A trion with unlike holes: a lower bound from the local energy, built term by term

Particles 1, 2 and 3 move with masses 10, 200 and 1 and charges 1, 1 and −1, and their centre of mass is at rest. The distances of 1 and 2 from 3 are a and b, and from each other u. Throughout, ∇² stands for Σ∇ᵢ²/mᵢ and ∇f·∇g for Σ∇ᵢf·∇ᵢg/mᵢ, summed over the moving particles. E is the ground-state energy. In units with ħ = 1, in which the Coulomb energy of unit charges at unit distance is 1,
  H = −∇²/2 + V, with V = −1/a − 1/b + 1/u.
A large variational calculation gives E ≈ −0.53772 (computed), and the continuum starts at −100/201. The task is to prove a lower bound without a basis set.

The configurations are |a − b| ≤ u ≤ a + b. The cosines of the triangle's angles at 1, 2 and 3 are c₁ = (a² + u² − b²)/(2au), c₂ = (b² + u² − a²)/(2bu) and c = (a² + b² − u²)/(2ab). The lowest state is unique and has no nodes, so it is a function of a, b and u. With Δ = ∇²,
  |∇a|² = 11/10, |∇b|² = 201/200, |∇u|² = 21/200, ∇a·∇b = c, ∇a·∇u = c₁/10, ∇b·∇u = c₂/200, Δa = 11/(5a), Δb = 201/(100b), Δu = 21/(100u).

The local energy of φ = exp(−S) is
  W = Hφ/φ = V + ΔS/2 − |∇S|²/2.
For any state ψ of this form, integration by parts gives ⟨ψ|H − W|ψ⟩ = ∫|∇ψ − ψ∇φ/φ|²/2 ≥ 0, so E ≥ inf W (Barta's inequality). Here S must be finite inside the region. It may have cusps, but no kink across a surface, which would add a delta function to W. W is concave in the coefficients of S, so optimizing them is a convex problem with one constraint for each configuration, and only a few constraints are active. Adding a multiple of f to S changes W at the rate Δf/2 − ∇S·∇f. It can raise the best bound by at most its coefficient times the sum of these rates, weighted by the active constraints' Lagrange multipliers. Limits are for ε → 0⁺. Where W diverges, the constraint is that its leading coefficient is not negative, and the rates are those of that coefficient. The rates use the printed coefficients. Multipliers and optimized values are only computed. The multipliers add up to 1, apart from those where W diverges, and negligible ones are left out. “Proved” means that W ≥ the bound, with its denominators cleared, was verified rigorously for all configurations by Bernstein subdivision. Proved bounds are rounded down, and the gaps and their percentages come from the bounds and E as printed.

Start with S = αa + βb + γu, for which
  W = (11α − 10)/(10a) + (201β − 200)/(200b) + (21γ + 200)/(200u) − 11α²/20 − 201β²/400 − 21γ²/400 − αβc − αγc₁/10 − βγc₂/200.
With γ = 0, β = 1 and α = 0.91, E ≥ −1.87 is proved, which leaves a gap of 1.3 to the computed E.
At the optimum, the active constraints are:
  (1) a = 1/ε + 2, b = 2, u = 1/ε (particle 1 far away, in line on the same side of 3): W → −0.55α² − αβ − 0.1αγ − 0.5025β² + 0.005βγ − 0.0525γ² + 0.5025β − 0.5, multiplier 0.5
  (2) a = 2, b = 1/ε + 2, u = 1/ε (particle 2 far away, in line on the same side of 3): W → −0.55α² − αβ + 0.1αγ − 0.5025β² − 0.005βγ − 0.0525γ² + 0.55α − 0.5, multiplier 0.5
  (3) a = 2 + ε, b = ε, u = 2 (particle 2 at 3, in line on the same side of 3): εW → 1.005β − 1, multiplier 1.6
  (4) a = ε, b = 2 + ε, u = 2 (particle 1 at 3, in line on the same side of 3): εW → 1.1α − 1, multiplier 1.6
Constraint (1) lies on a = 1/ε + ℓ, b = ℓ, u = 1/ε for some ℓ, where
  W → (201β − 200)/(200ℓ) − 11(α + 10β/11 + γ/11)²/20 − 211(β − γ)²/4400.

Each new term comes from a scan of simple ones, with constants sized from the variational wave function. Every candidate in turn is added, with all the coefficients roughly optimized, and one is picked by how much of the gap it closes, with a penalty for a long Δf. The other candidates shown are sampled afterwards, favouring those that gain, but leaving out any that beat it or nearly tie. Pairs of the candidates shown are tried too, though some may be skipped. A pair is kept only if it looks clearly better than those tried that include the term picked and have no tiny coefficient. The search also tries dropping a term that it added earlier, or changing any constant in it. These tries are reported only when they are adopted.

Round 1. About 170 candidates are tried for a term δf, including these:
  f = ab/(a + b), Δf = (201a⁴ + 200a³b + 200ab³ − 200abu² + 220b⁴)/(100ab(a + b)³).
  f = a²/(10 + b + u)², Δf = 33/(5(10 + b + u)²) − 201a²/(50b(10 + b + u)³) − 21a²/(50u(10 + b + u)³) − 4a(10c + c₁)/(5(10 + b + u)³) + 3a²(111 + c₂)/(50(10 + b + u)⁴).
  f = 1/(10 + a + b + u), Δf = −11/(5a(10 + a + b + u)²) − 201/(100b(10 + a + b + u)²) − 21/(100u(10 + a + b + u)²) + (221 + 200c + 20c₁ + c₂)/(50(10 + a + b + u)³).
  f = 1/(20 + a + b + u), Δf = −11/(5a(20 + a + b + u)²) − 201/(100b(20 + a + b + u)²) − 21/(100u(20 + a + b + u)²) + (221 + 200c + 20c₁ + c₂)/(50(20 + a + b + u)³).
  f = b²/(a + u), Δf = 603/(100(a + u)) − 11b²/(5a(a + u)²) − 21b²/(100u(a + u)²) − b(200c + c₂)/(50(a + u)²) + b²(241 + 40c₁)/(100(a + u)³).
Two more from the sample are left out, because their weighted sums of rates are unreliable.
With all the coefficients optimized again:
  f | rates at (1), (2), (3), (4) | weighted sum | best δ | bound
  ab/(a + b) | −1.4, −1.5, 1.0, 1.1 | 1.9 | 0.24 | −1.42
  a²/(10 + b + u)² | 0, 0, −0.0047, 0 | −0.0075 | no gain (meaning under about 1% of what is left to gain)
  1/(10 + a + b + u) | 0, 0, −0.0051, −0.0056 | −0.017 | no gain
  1/(20 + a + b + u) | 0, 0, −0.0017, −0.0019 | −0.0058 | no gain
  b²/(a + u) | 0, −2.5, 0, −1.1 | −3.0 | −0.17 | −1.61
Keep ab/(a + b), so that S = αa + βb + γu + δab/(a + b).
With δ = 0.24, γ = 0.1, β = 0.756 and α = 0.68, E ≥ −1.44 is proved, which leaves a gap of 0.90.
At the optimum, the active constraints are:
  (1) a = 1/ε² + 1/ε, b = 1/ε, u = 1/ε² (both far away, in line on the same side of 3): W → −0.55α² − αβ − 0.1αγ − αδ − 0.5025β² + 0.005βγ − 1.005βδ − 0.0525γ² + 0.005γδ − 0.5025δ², multiplier 0.79
  (2) a = 1/ε, b = 1/ε² + 1/ε, u = 1/ε² (both far away, in line on the same side of 3): W → −0.55α² − αβ + 0.1αγ − 1.1αδ − 0.5025β² − 0.005βγ − βδ − 0.0525γ² + 0.1γδ − 0.55δ², multiplier 0.21
  (3) a = 2 + ε, b = ε, u = 2 (particle 2 at 3, in line on the same side of 3): εW → 1.005β + 1.005δ − 1, multiplier 1.1
  (4) a = 0.42ε, b = ε, u = 1.42ε (both at 3, in line on opposite sides of 3): the coefficient of 1/ε in W, multiplier 0.4
  (5) a = 0.25ε, b = ε, u = 1.25ε (both at 3, in line on opposite sides of 3): the coefficient of 1/ε in W, multiplier 0.16

Round 2. About 170 candidates are tried for a term ηf, including these:
  f = ln(0.5 + a + b − u), Δf = 11/(5a(0.5 + a + b − u)) + 201/(100b(0.5 + a + b − u)) − 21/(100u(0.5 + a + b − u)) − (221 + 200c − 20c₁ − c₂)/(100(0.5 + a + b − u)²).
  f = ln(1 + a + b), Δf = 11/(5a(1 + a + b)) + 201/(100b(1 + a + b)) − (421 + 400c)/(200(1 + a + b)²).
  f = ln(10 + a + b), Δf = 11/(5a(10 + a + b)) + 201/(100b(10 + a + b)) − (421 + 400c)/(200(10 + a + b)²).
  f = a(b − u)/(10 + b + u).
With all the coefficients optimized again:
  f | rates at (1), (2), (3), (4), (5) | weighted sum | best η | bound
  ln(0.5 + a + b − u) | 0, 0, 2.0, 7.1, 11 | 6.8 | 0.28 | −0.99
  ln(1 + a + b) | 0, 0, 0.34, 3.6, 5.4 | 2.7 | 1.0 | −0.81
  ln(10 + a + b) | 0, 0, 0.084, 0.36, 0.54 | 0.32 | 10 | −1.06
  a(b − u)/(10 + b + u) | −1.6, 0, 0.20, 0, 0 | −1.0 | no gain
Keep ln(1 + a + b), so that S = αa + βb + γu + δab/(a + b) + η ln(1 + a + b).
With η = 1, δ = 1.1, γ = 0.6, β = 0.12 and α = 0.003, E ≥ −0.82 is proved, which leaves a gap of 0.28.
At the optimum, the active constraints are:
  (1) a = 2.69, b = 0.59, u = 2.1 (in line on the same side of 3): multiplier 0.37
  (2) a = 0.76, b = 0.75, u = 1.25 (112° apart as seen from 3): multiplier 0.3
  (3) a = 0.59, b = 2.76, u = 2.17 (in line on the same side of 3): multiplier 0.3
  (4) a = 1/ε² + 1/ε, b = 1/ε, u = 1/ε² (both far away, in line on the same side of 3): W → −0.55α² − αβ − 0.1αγ − αδ − 0.5025β² + 0.005βγ − 1.005βδ − 0.0525γ² + 0.005γδ − 0.5025δ², multiplier 0.03

Round 3. About 170 candidates are tried for a term ζf, including these:
  f = ln(2 − a + b + u), Δf = −11/(5a(2 − a + b + u)) + 201/(100b(2 − a + b + u)) + 21/(100u(2 − a + b + u)) − (221 − 200c − 20c₁ + c₂)/(100(2 − a + b + u)²).
  f = (a − b)²/(1 + u), Δf = 22(a − b)/(5a(1 + u)) − 201(a − b)/(50b(1 + u)) + (421 − 400c)/(100(1 + u)) − 21(a − b)²/(100u(1 + u)²) + (a − b)(c₂ − 20c₁)/(50(1 + u)²) + 21(a − b)²/(100(1 + u)³).
  f = bu/(2 + b + u)², Δf = 21b/(100u(2 + b + u)²) + 201u/(100b(2 + b + u)²) + c₂/(100(2 + b + u)²) − b(42 + c₂)/(50(2 + b + u)³) − u(402 + c₂)/(50(2 + b + u)³) + 3bu(111 + c₂)/(50(2 + b + u)⁴).
  f = a²/(2 + a + b + u), Δf = 33/(5(2 + a + b + u)) − 201a²/(100b(2 + a + b + u)²) − 21a²/(100u(2 + a + b + u)²) − a(33 + 20c + 2c₁)/(5(2 + a + b + u)²) + a²(221 + 200c + 20c₁ + c₂)/(50(2 + a + b + u)³).
With all the coefficients optimized again:
  f | rates at (1), (2), (3), (4) | weighted sum | best ζ | bound
  ln(2 − a + b + u) | 0.67, −0.20, −0.22, 0 | 0.12 | 0.75 | −0.767
  (a − b)²/(1 + u) | −1.8, 1.3, −2.0, −0.057 | −0.88 | −0.25 | −0.641
  bu/(2 + b + u)² | −0.0098, 0.0083, −0.014, 0 | −0.0053 | no gain
  a²/(2 + a + b + u) | −0.65, 0.45, 0.18, −0.64 | −0.071 | −0.21 | −0.802
Keep (a − b)²/(1 + u), so that S = αa + βb + γu + δab/(a + b) + η ln(1 + a + b) + ζ(a − b)²/(1 + u).
With ζ = −0.25, η = 0.4, δ = 0.01, γ = 0.2, β = 0.6 and α = 0.5, E ≥ −0.645 is proved, which leaves a gap of 0.11.
At the optimum, the active constraints are:
  (1) a = 2.35, b = 0.72, u = 2.15 (65° apart as seen from 3): multiplier 0.697
  (2) a = 0.63, b = 2.15, u = 1.96 (64° apart as seen from 3): multiplier 0.21
  (3) a = 1/ε², b = 1/ε, u = 1/ε² + 1/ε (both far away, in line on opposite sides of 3): multiplier 0.06
  (4) a = 1.009/ε, b = 1.05/ε, u = 0.059/ε (both far away, 2° apart as seen from 3): multiplier 0.03
  (5) a = 1/ε, b = 1/ε² + 1/ε, u = 1/ε² (both far away, in line on the same side of 3): multiplier 0.003
  (6) a = ε², b = ε + ε², u = ε (both at 3, in line on the same side of 3): ε²W → 1.1α + 1.1δ + 1.1η − 1, multiplier 0.074

Round 4. The term ab/(a + b) now adds little, as the others alone can reach −0.641.
Drop it, so that S = αa + βb + γu + η ln(1 + a + b) + ζ(a − b)²/(1 + u).
With ζ = −0.25, η = 0.41, γ = 0.3, β = 0.61 and α = 0.5, E ≥ −0.644 is proved, which leaves a gap of 0.11.
At the optimum, the active constraints are:
  (1) a = 2.37, b = 0.74, u = 2.17 (65° apart as seen from 3): multiplier 0.72
  (2) a = 0.64, b = 2.16, u = 1.96 (64° apart as seen from 3): multiplier 0.2
  (3) a = 1/ε², b = 1/ε, u = 1/ε² + 1/ε (both far away, in line on opposite sides of 3): multiplier 0.06
  (4) a = 1.009/ε, b = 1.05/ε, u = 0.059/ε (both far away, 2° apart as seen from 3): multiplier 0.02
  (5) a = ε², b = ε + ε², u = ε (both at 3, in line on the same side of 3): ε²W → 1.1α + 1.1η − 1, multiplier 0.082

Round 5. About 170 candidates are tried for a term δf, including these:
  f = u/(1 + a + b), Δf = 21/(100u(1 + a + b)) − (20c₁ + c₂)/(100(1 + a + b)²) − 11u/(5a(1 + a + b)²) − 201u/(100b(1 + a + b)²) + u(421 + 400c)/(100(1 + a + b)³).
  f = b/(20 + a + u), Δf = 201/(100b(20 + a + u)) − (200c + c₂)/(100(20 + a + u)²) − 11b/(5a(20 + a + u)²) − 21b/(100u(20 + a + u)²) + b(241 + 40c₁)/(100(20 + a + u)³).
  f = ln(5 + (u − a)²), Δf = −22(u − a)/(5a(5 + (u − a)²)) + 21(u − a)/(50u(5 + (u − a)²)) + (241 − 40c₁)/(100(5 + (u − a)²)) + (40c₁ − 241)(u − a)²/(50(5 + (u − a)²)²).
  f = (u − a)²/(20 + a + u)³.
  f = a/(5 + b + u), Δf = 11/(5a(5 + b + u)) − (10c + c₁)/(5(5 + b + u)²) − 201a/(100b(5 + b + u)²) − 21a/(100u(5 + b + u)²) + a(111 + c₂)/(50(5 + b + u)³).
One more from the sample is left out, because its weighted sum of rates is unreliable.
With all the coefficients optimized again:
  f | rates at (1), (2), (3), (4), (5) | weighted sum | best δ | bound
  u/(1 + a + b) | 0.094, 0.090, 0, 0, 0 | 0.086 | 0.93 | −0.610
  b/(20 + a + u) | 0.0098, −0.020, 0, 0, 0 | 0.0031 | no gain
  ln(5 + (u − a)²) | 0.17, −0.12, 0, 0, 0 | 0.098 | 0.044 | −0.638
  (u − a)²/(20 + a + u)³ | 0.000057, 0.0000040, 0, 0, 0 | 0.000042 | 87 | −0.639
  a/(5 + b + u) | −0.055, 0.061, 0, 0, 0.22 | −0.0094 | no gain
Keep u/(1 + a + b), so that S = αa + βb + γu + η ln(1 + a + b) + ζ(a − b)²/(1 + u) + δu/(1 + a + b).
With δ = 1, ζ = −0.25, η = 1, γ = −0.2, β = 0.585 and α = 0.481, E ≥ −0.613 is proved, which leaves a gap of 0.075.

So far, S = 0.481a + 0.585b − 0.2u + ln(1 + a + b) − 0.25(a − b)²/(1 + u) + u/(1 + a + b)
gives E ≥ −0.613. The gap is 5.7% of the first one, and 190% of the binding energy. Optimized, all the terms give −0.610, and leaving out one that was added earlier would give:
  without ln(1 + a + b): −1.86
  without (a − b)²/(1 + u): −1.86

The search went further. Those steps are left out, as each gained little or was not proved, but they did lead to a better bound. The best one proved is E ≥ −0.604, which leaves a gap of 0.066, and comes from
  S = 0.49a + 0.587b − 1.6u + 0.92 ln(1 + a + b) − 0.243(a − b)²/(1 + u) + 0.9u/(1 + a + b) + 2u²/(3 + u).